Effective mass along ∇z from the ground state's density, in a body-centred orthorhombic lattice with space group I222

In the infinite continuum, H = −∇² + (∇²√ρ)/√ρ has ground state √ρ, where

ρ = 1 + 0.35 C₁ + 0.25 C₂ + 0.15 C₃
C₁ = cos x cos y
C₂ = cos y cos z
C₃ = sin 2x sin y sin z

The coordinates are the phases of the reciprocal basis vectors, in which ∇² = ∂x² + 1.5∂y² + 2∂z². For small k along ∇z the lowest band is φ|k|². Bound φ = m/m*, which is also a mean-field condensate's superfluid fraction at this density.

Bounds are rounded outwards (lower ones down, upper ones up). Percentages come from the printed numbers.

For periodic u, the state √ρ exp(iκ(z + u)) has energy κ²J, where J = ⟨ρ|∇(z + u)|²⟩ is a mean over the cell. The best u is exact to order κ², so φ = min J/2. Subdividing the cell proves 0.39 ≤ ρ ≤ 1.61, so φ ≥ 0.39. By Cauchy–Schwarz, any conserved current also gives a lower bound. A uniform one gives φ ≥ 1/⟨1/ρ⟩ ≥ 0.94, and straight streamlines (Leggett) the mean of each line's harmonic mean, φ ≥ 0.97. At fixed z, ρ averages to 1, so no u(z) improves on φ ≤ 1.

Any u has a residual r = ∇·ρ∇(z + u), and correcting it would lower J by exactly ⟨r (−∇·ρ∇)⁻¹ r⟩. Replacing ρ there by its extremes puts the minimum between J − R/0.39 and J − R/1.61, where R = ⟨r (−∇²)⁻¹ r⟩. These twelve waves are needed, with −∇²f = tf:

wave | t | mean square
f₁ = cos y sin z | 3.5 | 1/4
f₂ = sin 2x sin y cos z | 7.5 | 1/8
f₃ = cos x sin z | 3 | 1/4
f₄ = sin 2z | 8 | 1/2
f₅ = sin x sin 2y cos z | 9 | 1/8
f₆ = cos x cos 2y sin z | 9 | 1/8
f₇ = sin 2x sin 2y | 10 | 1/4
f₈ = cos 2y sin 2z | 14 | 1/4
f₉ = sin 3x sin 2y cos z | 17 | 1/8
f₁₀ = sin 2x sin 2y cos 2z | 18 | 1/8
f₁₁ = cos 4x sin 2z | 24 | 1/4
f₁₂ = cos 4x cos 2y sin 2z | 30 | 1/8

∇z·∇C₁ = 0, ∇z·∇C₂ = −2 f₁ and ∇z·∇C₃ = 2 f₂. So u = 0 has r = −0.5 f₁ + 0.3 f₂ and R = 0.5²×(1/4)/3.5 + 0.3²×(1/8)/7.5 ≈ 0.019357, giving 0.975 ≤ φ ≤ 0.994. Next vary u in f₁ and f₂.

−∇·(C₁∇f₁) = f₃ + (5/2) f₆
−∇·(C₂∇f₁) = f₄ + (7/4) f₈
−∇·(C₃∇f₁) = (3/4) f₇ − (7/4) f₁₀
−∇·(C₁∇f₂) = (7/4) f₅ + (11/4) f₉
−∇·(C₂∇f₂) = (7/4) f₇ + (11/4) f₁₀
−∇·(C₃∇f₂) = (1/2) f₄ − (7/8) f₈ − (3/2) f₁₁ + (15/8) f₁₂

With coefficients c₁ and c₂, J = 2 + 0.25 c₁ − 0.075 c₂ + 0.875 c₁² + 0.9375 c₂². Near its minimum, u = −0.14 f₁ + 0.04 f₂ has J ≈ 1.980650 and
r = −0.01 f₁ + 0.049 f₃ + 0.032 f₄ − 0.0245 f₅ + 0.1225 f₆ − 0.00175 f₇ + 0.0665 f₈ − 0.0385 f₉ − 0.06425 f₁₀ + 0.009 f₁₁ − 0.01125 f₁₂.
Then R ≈ 0.000608 (its largest parts being 34% from f₆, 33% from f₃ and 13% from f₈), so 0.98954 ≤ φ ≤ 0.99014. The best u has the symmetry of ∇z·∇ρ, and all such waves up to a cutoff give:

symmetrized waves in u | J/2 ≤ | φ ≥ | φ ≤ | width/(1 − φ) | time
5 with t ≤ 7.5 | 0.99022 | 0.98966 | 0.99009 | 4.3% | 1 ms
12 with t ≤ 10.5 | 0.99006 | 0.98986 | 0.99001 | 1.5% | 1 ms
29 with t ≤ 19.5 | 0.989981 | 0.989966 | 0.989978 | 0.12% | 1 ms
67 with t ≤ 35.5 | 0.98997452 | 0.98997389 | 0.98997437 | 0.0048% | 2 ms
148 with t ≤ 62.5 | 0.98997424 | 0.98997422 | 0.98997424 | 0.00020% | 3 ms

So 1.01012729 ≤ m*/m ≤ 1.01012732. Second order in ρ − 1 gives 1 − 0.019357/2, which is provably too high, by about 3.5% of 1 − φ. Along ∇x, φ lies in [0.9859, 0.9860], so that direction is heavier. Along ∇y, φ lies in [0.9733, 0.9734], so that direction is heavier.

Changing the modulation gives:

ρ | second order | certified φ
1 + 0.175 C₁ + 0.125 C₂ + 0.075 C₃ | 0.9976 | [0.9975, 0.9976]
1 + 0.25 C₂ + 0.15 C₃ | 0.9903 | [0.9902, 0.9903]
1 + 0.35 C₁ + 0.15 C₃ | 0.9993 | [0.9992, 0.9993]
1 + 0.35 C₁ + 0.25 C₂ | 0.9911 | [0.9907, 0.9908]